Magnetization steps of spins 1 on a ring of 5 linked tetrahedra

All 20 sites have spin s = 1. H = Σ J Sᵢ·Sⱼ over 35 bonds:
J = 1 on the path 1–2–…–20, 1–3, 1–4, 1–20, 2–4, 5–7, 5–8, 6–8, 9–11, 9–12, 10–12, 13–15, 13–16, 14–16, 17–19, 17–20, 18–20
Bound the lowest energy E(S) of each total spin. With M the total Sᶻ, which M are provably the ground state's in H − hM?

Bounds on E(S) are rounded outwards (lower ones down, upper ones up). Gaps, steps and percentages come from the printed numbers.

The polarized state has E(20) = 35×1 = 35. A magnon Σ uᵢS⁻ᵢ lowers this by ε if εuᵢ = Σⱼ J sⱼ(uᵢ − uⱼ). Here Σⱼ J sⱼ is 4 on {1,4,5,8,9,12,13,16,17,20} and 3 on {2,3,6,7,10,11,14,15,18,19}, which leads to ε(ε − 4)¹⁰(ε − 6)(ε⁴ − 12ε³ + 41ε² − 30ε + 5)² = 0. The largest ε is 6. With each spin split into 2s spins 1/2, magnons are bosons whose hard cores and SᶻSᶻ repulsion (J > 0) only raise the energy, so E(20 − k) ≥ 35 − 6k, and ε is the saturation field. A mode with this ε has u = 1 on {1,5,9,13,17} and −1 on {4,8,12,16,20}, and 0 elsewhere.

For S = 10, split H − 2M into solvable pieces, whose minima add up to a lower bound. S(A) sums the spins on the sites A, and a ⊗ b → c gives the sizes of two spins and of their sum. M′ is a piece's own M:
  S₁·S₂₀ is least at 1 ⊗ 1 → 0: −2; likewise S₄·S₅, S₈·S₉, S₁₂·S₁₃ and S₁₆·S₁₇
  0.5 S(1,2,3,4)² − 2M′ is least at spin 1: 0.5×2 − 2×1 = −1; likewise S(5,6,7,8)², S(9,10,11,12)², S(13,14,15,16)² and S(17,18,19,20)²
The pieces' fields total 2 on every site. Subtract the squares' s(s+1) terms, 20. The sum is −5×2 − 5×1 − 20 = −35, so at M = S, E(S) ≥ −35 + 2S.

A moment bound minimizes ⟨H⟩ requiring only ⟨O†O⟩ ≥ 0 for spin polynomials O of a given degree (at degree 3, scalars and vectors on connected sites), and that S² acts as S(S+1) in the moments used. From degree 2 it also uses two facts about a sector's lowest state: ⟨[H, Sᵢ·Sⱼ×Sₖ]⟩ = 0, and ⟨[O, [H, O]]⟩ ≥ 0 for O = Σ c Sᵢ·Sⱼ. At S = 10 the sizes are 15 (<0.1 s), 727 (3 s) and 1674 (7 s) moments. Certified bounds on E(S), with the pieces retuned for each S:
S | multiplets | magnons ≥ | pieces ≥ | degree 1 ≥ | degree 2 ≥ | degree 3 ≥ | trial ≤
19 | 19 | 29.000 | 29.000 | 10.863 | 28.620 | 28.996 | 29.000
18 | 190 | 23.000 | 23.000 | 6.093 | 22.626 | 23.097 | 23.151
17 | 1310 | 17.000 | 17.000 | 1.722 | 17.021 | 17.491 | 17.607
16 | 6935 | 11.000 | 11.000 | −2.248 | 11.800 | 12.267 | 12.456
15 | 29,849 | 5.000 | 5.000 | −5.818 | 6.963 | 7.445 | 7.665
14 | 108,186 | −1.000 | 1.000 | −8.988 | 2.507 | 3.027 | 3.338
13 | 338,010 | −7.000 | −3.000 | −11.801 | −1.569 | −1.035 | −0.679
12 | 925,395 | −13.000 | −7.000 | −14.401 | −5.266 | −4.757 | −4.364
11 | 2,246,465 | −19.000 | −11.000 | −16.801 | −8.579 | −8.134 | −7.725
10 | 4,877,300 | −25.000 | −15.000 | −19.001 | −11.462 | −11.079 | −10.800
9 | 9,528,500 | −31.000 | −17.000 | −21.001 | −13.884 | −13.403 | −12.978
8 | 1.7×10⁷ | −37.000 | −19.000 | −22.801 | −15.974 | −15.489 | −15.018
7 | 2.7×10⁷ | −43.000 | −21.000 | −24.401 | −17.814 | −17.360 | −16.858
6 | 3.9×10⁷ | −49.000 | −23.000 | −25.801 | −19.431 | −19.015 | −18.500
5 | 5.1×10⁷ | −55.000 | −25.000 | −27.001 | −20.823 | −20.447 | −19.982
4 | 5.9×10⁷ | −61.000 | −26.000 | −28.001 | −21.990 | −21.657 | −21.188
3 | 6.1×10⁷ | −67.000 | −27.000 | −28.801 | −22.927 | −22.640 | −22.124
2 | 5.4×10⁷ | −73.000 | −28.000 | −29.401 | −23.629 | −23.387 | −23.026
1 | 3.7×10⁷ | −79.000 | −29.000 | −29.801 | −24.091 | −23.888 | −23.605
0 | 1.3×10⁷ | −85.000 | −30.000 | −30.001 | −24.310 | −24.132 | −24.094

Relative to the spectrum's width, about 35 + 24.094 = 59.094, the worst gaps to the trial energies are 103% for magnons (at S = 0), 10% for pieces (at S = 0), 31% for degree 1 (at S = 19), 1.6% for degree 2 (at S = 7) and 0.87% for degree 3 (at S = 3).

M = S is lowest wherever its trial energy − hS is below the lower bound − hS′ of every other spin S′. That proves these steps below saturation:
  M = 0 between h = 0 and −23.888 + 24.094 = 0.206
  M = 10 between h = −10.8 + 13.403 = 2.603 and −8.134 + 10.8 = 2.666
  M = 16 between h = 12.456 − 7.445 = 5.011 and 17.491 − 12.456 = 5.035
  M = 17 between h = 17.607 − 12.267 = 5.34 and 23.097 − 17.607 = 5.49
  M = 18 between h = 23.151 − 17.491 = 5.66 and 29 − 23.151 = 5.849
  M = 19 between h = 29 − 23.097 = 5.903 and 35 − 29 = 6
The widest of these, at M = 0, spans 3.4% of the saturation field. The table leaves M = 1, 2, 3, 4, 5, 6, 7, 8, 9, 11, 12, 13, 14 and 15 undecided.